Charge transfer with three strictly correlated electrons on 8 sites of a triangular lattice

A finite lattice model has three electrons, at most one per site. Along two unit vectors at 60°, the sites are A (3,0), B (4,0), C (3,1), D (4,1), E (1,2), F (2,2), G (0,3), H (1,3):

     A B
      C D
   E F
  G H

The gate-screened pair energy 120(1/r − 1/√(r² + 36)) is rounded to w = 100, 50, 41, 27, 22, 17, 16 at squared distances r² = 1, 3, 4, 7, 9, 12, 13. For 0 ≤ x ≤ 0.6 the mean occupations are ρ = A 0.05 + x, B 0.05 + x, C 0.6 − x, D 0.25, E 0.4, F 1 − x, G 0.05 + x, H 0.6 − x. A plan is a mixture of configurations (lists of occupied sites) with these means, and V(x) is the least mean repulsion of any plan.

The pair energies are
    B   C   D  E   F   G   H
A 100 100  50 41  50  22  27
B     100 100 27  41  16  22
C         100 50 100  27  41
D             27  50  17  27
E                100 100 100
F                     50 100
G                        100

Lower bounds. For a potential u on the sites, let c be the least of repulsion minus summed u over the 56 configurations. Averaging over a plan gives V(x) ≥ c + Σ u_i ρ_i(x), a line of slope u_A + u_B + u_G − u_C − u_F − u_H. Each u below is optimal at the stated x, and a configuration that attains c is in brackets.
1. At x = 0, u = (18, 0, 82, 9, 141, 191, 68, 132) has c = 177 − 341 = −164 (AFH) and Σuρ = 382.35 − 319x, so V ≥ 218.35 − 319x.
2. At x = 0.6, u = (65, 50, 61, 0, 70, 34, 40, 46) has c = 168 − 185 = −17 (ABE) and Σuρ = 133.95 + 14x, so V ≥ 116.95 + 14x.
3. Lines 1 and 2 cross at x ≈ 0.30, where u = (38, 23, 93, 28, 61, 93, 0, 46) has c = 168 − 177 = −9 (ACH) and Σuρ = 210.85 − 171x, so V ≥ 201.85 − 171x.
4. Lines 1 and 3 cross at x ≈ 0.11, where u = (42, 28, 106, 37, 69, 119, 0, 64) has c = 150 − 198 = −48 (ADF) and Σuρ = 261.35 − 219x, so V ≥ 213.35 − 219x.
5. Lines 2 and 3 cross at x ≈ 0.46, where u = (65, 50, 73, 0, 69, 65, 8, 46) has c = 168 − 184 = −16 (ABE) and Σuρ = 170.15 − 61x, so V ≥ 154.15 − 61x.
6. Lines 3 and 4 cross at x ≈ 0.24, where u = (34, 20, 90, 29, 61, 103, 0, 56) has c = 150 − 166 = −16 (ADF) and Σuρ = 224.95 − 195x, so V ≥ 208.95 − 195x.
7. Lines 3 and 5 cross at x ≈ 0.43, where u = (46, 31, 73, 0, 69, 65, 8, 46) has c = 191 − 188 = 3 (ACE) and Σuρ = 168.25 − 99x, so V ≥ 171.25 − 99x.
8. Lines 2 and 5 cross at x ≈ 0.50, where u = (65, 50, 73, 0, 69, 46, 27, 46) has c = 168 − 184 = −16 (ABE) and Σuρ = 152.1 − 23x, so V ≥ 136.1 − 23x.
9. Lines 3 and 6 cross at x ≈ 0.30, where u = (34, 19, 89, 28, 61, 102, 0, 55) has c = 150 − 164 = −14 (ADF) and Σuρ = 222.45 − 193x, so V ≥ 208.45 − 193x.
10. Lines 2 and 8 cross at x ≈ 0.52, where u = (65, 50, 61, 0, 65, 34, 35, 46) has c = 168 − 180 = −12 (ABE) and Σuρ = 131.7 + 9x, so V ≥ 119.7 + 9x.
11. Lines 8 and 10 cross at x ≈ 0.51, where u = (65, 50, 69, 0, 65, 42, 27, 46) has c = 168 − 180 = −12 (ABE) and Σuρ = 144.1 − 15x, so V ≥ 132.1 − 15x.

Upper bounds. At both ends, and wherever the highest line changes, a plan attains it:
x = 0: 0.5 CFH + 0.25 DEF + 0.05 AFH + 0.05 BEF + 0.05 CEF + 0.05 CFG + 0.05 EFH costs 0.5·241 + 0.25·177 + 0.05·177 + 0.05·168 + 0.05·250 + 0.05·177 + 0.05·300 = 218.35.
Lines 1 and 4, x = 5/100 = 0.05: 0.4 CFH + 0.25 DEF + 0.1 AFH + 0.1 BEF + 0.1 CFG + 0.05 CEH costs 0.4·241 + 0.25·177 + 0.1·177 + 0.1·168 + 0.1·177 + 0.05·191 = 202.4.
Lines 4 and 6, x = 4.4/24 = 11/60: 7/30 CFG + 11/60 CEH + 2/15 ADF + 2/15 BFH + 7/60 DEF + 0.1 AFH + 0.1 BEF costs (7/30)·177 + (11/60)·191 + (2/15)·150 + (2/15)·163 + (7/60)·177 + 0.1·177 + 0.1·168 = 173.2.
Lines 6 and 9, x = 0.5/2 = 0.25: 0.25 CEH + 0.2 ADF + 0.2 BFG + 0.1 AFH + 0.1 BEF + 0.1 CFG + 0.05 DEF costs 0.25·191 + 0.2·150 + 0.2·107 + 0.1·177 + 0.1·168 + 0.1·177 + 0.05·177 = 160.2.
Lines 9 and 3, x = 6.6/22 = 0.3: 0.3 CEH + 0.25 ADF + 0.25 BFG + 0.1 AFG + 0.1 BEF costs 0.3·191 + 0.25·150 + 0.25·107 + 0.1·122 + 0.1·168 = 150.55.
Lines 3 and 7, x = 30.6/72 = 0.425: 0.375 BFG + 0.25 ADE + 0.125 ACH + 0.1 AFG + 0.1 BEF + 0.05 CEH costs 0.375·107 + 0.25·118 + 0.125·168 + 0.1·122 + 0.1·168 + 0.05·191 = 129.175.
Lines 7 and 5, x = 17.1/38 = 0.45: 0.4 BFG + 0.25 ADE + 0.1 ACH + 0.1 AFG + 0.05 ACE + 0.05 BEF + 0.05 BEH costs 0.4·107 + 0.25·118 + 0.1·168 + 0.1·122 + 0.05·191 + 0.05·168 + 0.05·149 = 126.7.
Lines 5 and 8, x = 18.05/38 = 0.475: 0.425 BFG + 0.25 ADE + 0.1 AFG + 0.075 ACH + 0.05 ABE + 0.05 ACE + 0.05 BEH costs 0.425·107 + 0.25·118 + 0.1·122 + 0.075·168 + 0.05·168 + 0.05·191 + 0.05·149 = 125.175.
Lines 8 and 11, x = 4/8 = 0.5: 0.4 BFG + 0.25 ADE + 0.1 ABE + 0.1 AFG + 0.05 ACG + 0.05 ACH + 0.05 BEH costs 0.4·107 + 0.25·118 + 0.1·168 + 0.1·122 + 0.05·149 + 0.05·168 + 0.05·149 = 124.6.
Lines 11 and 10, x = 12.4/24 = 31/60: 23/60 BFG + 0.25 ADE + 0.1 ABE + 0.1 AFG + 1/12 ACG + 0.05 BEH + 1/30 ABH costs (23/60)·107 + 0.25·118 + 0.1·168 + 0.1·122 + (1/12)·149 + 0.05·149 + (1/30)·149 = 124.35.
Lines 10 and 2, x = 2.75/5 = 0.55: 0.35 BFG + 0.25 ADE + 0.1 ABE + 0.1 ABG + 0.1 AFG + 0.05 ACG + 0.05 BEH costs 0.35·107 + 0.25·118 + 0.1·168 + 0.1·138 + 0.1·122 + 0.05·149 + 0.05·149 = 124.65.
x = 0.6: 0.3 BFG + 0.25 ADE + 0.2 ABG + 0.1 ABE + 0.1 AFG + 0.05 BEG costs 0.3·107 + 0.25·118 + 0.2·138 + 0.1·168 + 0.1·122 + 0.05·143 = 125.35.
Mixing neighbouring plans attains it in between, so V is exact throughout. Its greatest sag below its end-to-end chord is 23.3, and relative to that the largest gap was 123% with 2 lines, 26% with 3, 12% with 4, 5.8% with 5, 3.4% with 6 or 7, 0.70% with 8 or 9 and 0.43% with 10.

At a kink two potentials are optimal, so their difference stops a combination of counts n from fluctuating:
x | slope | in every optimal plan
0.05 | −319 → −219 | 25n(BD) + 24n(AC) + n(GH) = 25, and also n(ABCD) = 1
11/60 | −219 → −195 | n(G) − n(CF) = −1
0.25 | −195 → −193 | n(AEG) = 1
0.3 | −193 → −171 | 4n(ABC) − 9n(FH) = −5
0.425 | −171 → −99 | 9n(DF) + 7n(C) + 2n(H) = 9, and also n(CDF) = 1
0.45 | −99 → −61 | n(AB) = 1
0.475 | −61 → −23 | n(G) − n(F) = 0
0.5 | −23 → −15 | n(CEF) = 1
31/60 | −15 → 9 | n(G) − n(CF) = 0
0.55 | 9 → 14 | n(EG) = 1
For any bias b between −319 and −219, V(x) − bx is least at x = 0.05.